A particle in a polyiamond of 16 triangles

·· ·· ·· ·· ·· ▲A ··
▲B ▼C ▲D ·· ▲E ▼F ··
▼G ▲H ▼I ▲J ▼K ▲L ▼M
·· ·· ▲N ▼O ▲P ·· ··

These equilateral triangles of side 1 are joined along their common edges. Bound the lowest eigenvalue λ₁ of the continuum −∇² with hard walls. Then enclose the next levels.

Bounds are rounded outwards (lower ones down, upper ones up), and the tabulated levels μ are rounded down. Gaps and ratios come from the printed bounds.

The area is 4√3, so Faber–Krahn gives λ₁ ≥ 2.622. Along the three lattice directions, chord lengths ℓ are at most (4, 4, 3) in J; (4, 4, 2) in K; (4, 3, 2) in I and O. Each chord costs at least π²/ℓ², |∇ψ|² is 2/3 of the three squared derivatives' sum, and no triangle, listed or not, has a smaller Σ1/ℓ² than the first, so λ₁ ≥ (2π²/3)(1/16 + 1/16 + 1/9) ≥ 1.553.

Crouzeix–Raviart functions are linear on each triangle and match only at edge midpoints. Their lowest level μ obeys μu = 16u − 4s, where s sums u over the other edges of an edge's two triangles. By Collatz–Wielandt, the largest s/u for any positive u on the 16 inner edges bounds μ from below:

edge | u | s | s/u ≤
AF | 7 | 19 | 2.715
BC | 10 | 10 + 20 = 30 | 3.000
BG | 10 | 10 + 20 = 30 | 3.000
CD | 20 | 10 + 51 = 61 | 3.050
DI | 51 | 20 + 51 + 87 = 158 | 3.099
EF | 19 | 7 + 50 = 57 | 3.000
EK | 50 | 19 + 86 + 49 = 154 | 3.080
GH | 20 | 10 + 51 = 61 | 3.050
HI | 51 | 51 + 20 + 87 = 158 | 3.099
IJ | 87 | 51 + 51 + 86 + 81 = 269 | 3.092
JK | 86 | 50 + 87 + 81 + 49 = 267 | 3.105
JO | 81 | 87 + 86 + 39 + 39 = 251 | 3.099
KL | 49 | 50 + 86 + 16 = 152 | 3.103
LM | 16 | 49 | 3.063
NO | 39 | 81 + 39 = 120 | 3.077
OP | 39 | 81 + 39 = 120 | 3.077

So μ ≥ 16 − 4×267/86 = 154/43, from JK. Liu's bound 1/λ₁ ≤ 1/μ + (0.1893h)² allows for what such functions miss on triangles of side h. With h = 1 it gives λ₁ ≥ 3.174. From above, take a continuous piecewise linear ψ with these values on the lattice with h = 1/2, where dots lie on the wall:

                         ·
                       ·   ·
     ·   ·   ·       ·   0   ·
   ·  11  12   ·   ·   1   ·
 ·  11  20  15   ·   2   ·   ·   ·
   ·  12  15  10   5   2   1   ·
     ·   ·   ·   5   ·   ·   ·
           ·   2   2   ·
         ·   ·   ·   ·   ·

With Σψ² = 1548 and Σψψ′ = 2967 over neighbouring pairs, λ₁ ≤ 32(4644 − 2967)/(4644 + 2967) ≤ 7.051. On finer meshes, the same two methods give:

h | edges | μ | lower | upper | gap/upper | time
1/2 | 80 | 5.030 | 4.813 | 7.043 | 32% | 10 ms
1/4 | 352 | 5.607 | 5.537 | 6.366 | 13% | 20 ms
1/8 | 1472 | 5.82193 | 5.803 | 6.119 | 5.2% | 40 ms
1/16 | 6016 | 5.905 | 5.900 | 6.027 | 2.1% | 0.5 s (also bounding λ₂ to λ₉)

The finest mesh also proves λ₂ ≥ ρ = 8.17. For a normalized trial state u of energy Λ < ρ and a field σ with div σ = −Λu, let η² = ∫|σ − ∇u|². Lehmann–Goerisch gives 1/λ₁ ≤ 1/Λ + ρη²/(Λ²(ρ − Λ)).

degree | triangles | η² | lower | upper Λ | gap/upper | time
2 | 64 | 0.214 | 5.37 | 6.13 | 12% | 20 ms
4 | 64 | 0.058 | 5.78 | 6.00 | 3.7% | 20 ms
2 | 168, graded | 0.038 | 5.85 | 5.998 | 2.5% | 20 ms
4 | 272, graded | 0.00029 | 5.9629 | 5.96403 | 0.019% | 70 ms

With λ₆ ≥ 17.9 and five trial states of degree 4, the matrix form of the same bound gives:

level | Liu, h = 1/16 | lower | upper | upper over λ₁'s
2 | 8.177 | 8.2725 | 8.2743 | 1.39
3 | 12.01 | 12.1433 | 12.1467 | 2.04
4 | 14.96 | 15.0473 | 15.0506 | 2.52
5 | 17.41 | 17.4881 | 17.4977 | 2.93